Freezing one spin at a time: a lower bound for an acyclic C₁₃H₁₅ anion in the Hubbard model

The neutral parent is C₁₃H₁₅, with the SMILES [CH2]C(=CC(=C)C=C)C(=C)C(=C)C=C. Its 13 carbons, numbered in that order, have one π orbital each, and the 12 bonds are 1–2–3–4–5, 6–7, 8–9, 10–11, 12–13, 2–8, 4–6, 8–10 and 10–12. The Hamiltonian is H = −t Σ hᵢⱼ + U Σ nᵢ↑nᵢ↓, where hᵢⱼ = Σσ (c†ᵢσ cⱼσ + h.c.) hops along a bond. Here t = 1 and U = 2, so energies are in units of t.

We bound E₀, the lowest energy of this finite lattice model with 14 π electrons, from below using only 13×13 matrices.

Bounds are rounded outwards (lower ones down, upper ones up), unless marked “about”. Gaps and percentages come from the printed numbers.

The Hückel levels are ±2.223, ±1.878, ±1.438, ±0.881, ±0.670, ±0.489 and 0, so 14 free electrons close a shell below a gap of 0.489. Minimizing the one-body part and the interaction separately gives about −13.16. From above, the best determinant found, which breaks spin symmetry with |n↑ − n↓| up to 0.57, gives −7.639 and a matrix-product state of bond dimension 200 gives E₀ ≤ −8.642, a correlation energy of 1.003.

Every multiplet has a state with seven electrons of each spin. Write H = H↑ + H↓, where H↑ has the up spins' one-body terms and half of the interaction. The down electrons don't move in H↑ (a Falicov–Kimball model), so its minimum is found by freezing them on seven atoms, raising those by 1, and filling the lowest seven levels. H↓ has the same minimum. There are 1,716 patterns, and all were bounded in interval arithmetic in 0.2 s. These are the lowest eight and the highest two. A bond is cut if just one of its ends holds a frozen electron.

frozen on | equivalent patterns | bonds cut | moving electrons there | energy ≥
{2, 4, 7, 8, 9, 10, 13} | 1 | 9 | 2.38 | −4.6874
{2, 4, 7, 9, 10, 12, 13} | 1 | 10 | 2.40 | −4.6818
{2, 4, 6, 7, 9, 10, 13} | 1 | 10 | 2.40 | −4.6797
{2, 4, 7, 9, 10, 11, 12} | 1 | 10 | 2.43 | −4.6499
{2, 4, 7, 8, 9, 11, 12} | 1 | 10 | 2.44 | −4.6472
{2, 4, 7, 8, 10, 11, 12} | 1 | 8 | 2.43 | −4.6470
{2, 4, 6, 8, 9, 10, 13} | 1 | 8 | 2.46 | −4.6318
{2, 4, 6, 7, 8, 11, 12} | 1 | 9 | 2.47 | −4.6312
{1, 2, 3, 5, 8, 9, 11} | 1 | 4 | not unique | −3.8215
{1, 2, 3, 4, 5, 10, 11} | 1 | 4 | not unique | −3.7721

With {2, 4, 7, 8, 9, 10, 13} frozen, the filled levels are −1.618, −1.368, −0.981, −0.392, −0.327 and 0 (twice), and the next is 1.216. Before rounding, the filled levels add up to the table's first energy, so E₀ ≥ 2×(−4.6874) = −9.3748. That closes 84% of the distance from −13.16 to the upper bound and leaves 73% of the correlation energy.

Nothing yet makes the frozen and the moving electrons share one density, as the two spins do at Sᶻ = 0 in any multiplet. Adding Σ wᵢ(nᵢ↑ − nᵢ↓) to H↑ and subtracting it from H↓ leaves H unchanged, and keeps the halves mirror images. A moving electron now pays wᵢ and a frozen one −wᵢ. The table gives densities per spin and atom for the pattern above, each rounded on its own, and tuned values of w, with w₁ = 0.

atom | frozen | moving | trial state | w
1 | 0 | 0.82 | 0.61 | 0
2 | 1 | 0.35 | 0.55 | −0.13
3 | 0 | 0.78 | 0.64 | −0.03
4 | 1 | 0.34 | 0.55 | −0.13
5 | 0 | 0.83 | 0.61 | 0
6 | 0 | 0.70 | 0.51 | −0.13
7 | 1 | 0.24 | 0.52 | −0.09
8 | 1 | 0.52 | 0.51 | −0.12
9 | 1 | 0.34 | 0.52 | −0.06
10 | 1 | 0.34 | 0.50 | −0.12
11 | 0 | 0.80 | 0.50 | −0.05
12 | 0 | 0.70 | 0.50 | −0.12
13 | 1 | 0.24 | 0.50 | −0.08

lowest patterns now | bonds cut | filled levels' sum ≥ | Σw over the pattern | energy ≥
{1, 3, 4, 7, 8, 11, 12} | 11 | −5.0232 | −0.54 | −4.4832
{1, 2, 4, 7, 8, 11, 12} | 10 | −5.1227 | −0.64 | −4.4827
{1, 4, 7, 8, 10, 11, 13} | 9 | −5.0726 | −0.59 | −4.4826
{1, 2, 4, 7, 9, 10, 13} | 11 | −5.0920 | −0.61 | −4.4820
{2, 4, 5, 7, 9, 10, 13} | 11 | −5.0919 | −0.61 | −4.4819
{1, 3, 4, 5, 7, 8, 12} | 9 | −4.9713 | −0.49 | −4.4813

So E₀ ≥ 2×(−4.4832) = −8.9664, and the gap shrinks by 56%, to 32% of the correlation energy. For other U and electron numbers N the same steps give:

U | N | a lowest pattern at w = 0 | bonds cut | E₀ ≥ | with tuned w | E₀ ≤ (determinant)
−4 | 14 | {1, 3, 5, 6, 8, 11, 12} | 12 | −35.933 | −35.679 | −33.544
0.5 | 14 | {2, 4, 7, 8, 9, 10, 13} | 9 | −13.491 | −13.347 | −13.243
4 | 14 | {2, 4, 7, 8, 9, 10, 13} | 9 | −5.248 | −4.733 | −2.378
8 | 14 | {2, 4, 7, 8, 9, 10, 13} | 9 | 0.917 | 1.442 | 4.010
16 | 14 | {2, 4, 7, 8, 10, 11, 12} | 8 | 10.510 | 10.900 | 13.142
2 | 12 | {1, 3, 5, 6, 11, 12} | 9 | −11.375 | −10.967 | −9.639
2 | 16 | {2, 4, 6, 7, 8, 10, 12, 13} | 6 | −6.186 | −5.449 | −4.351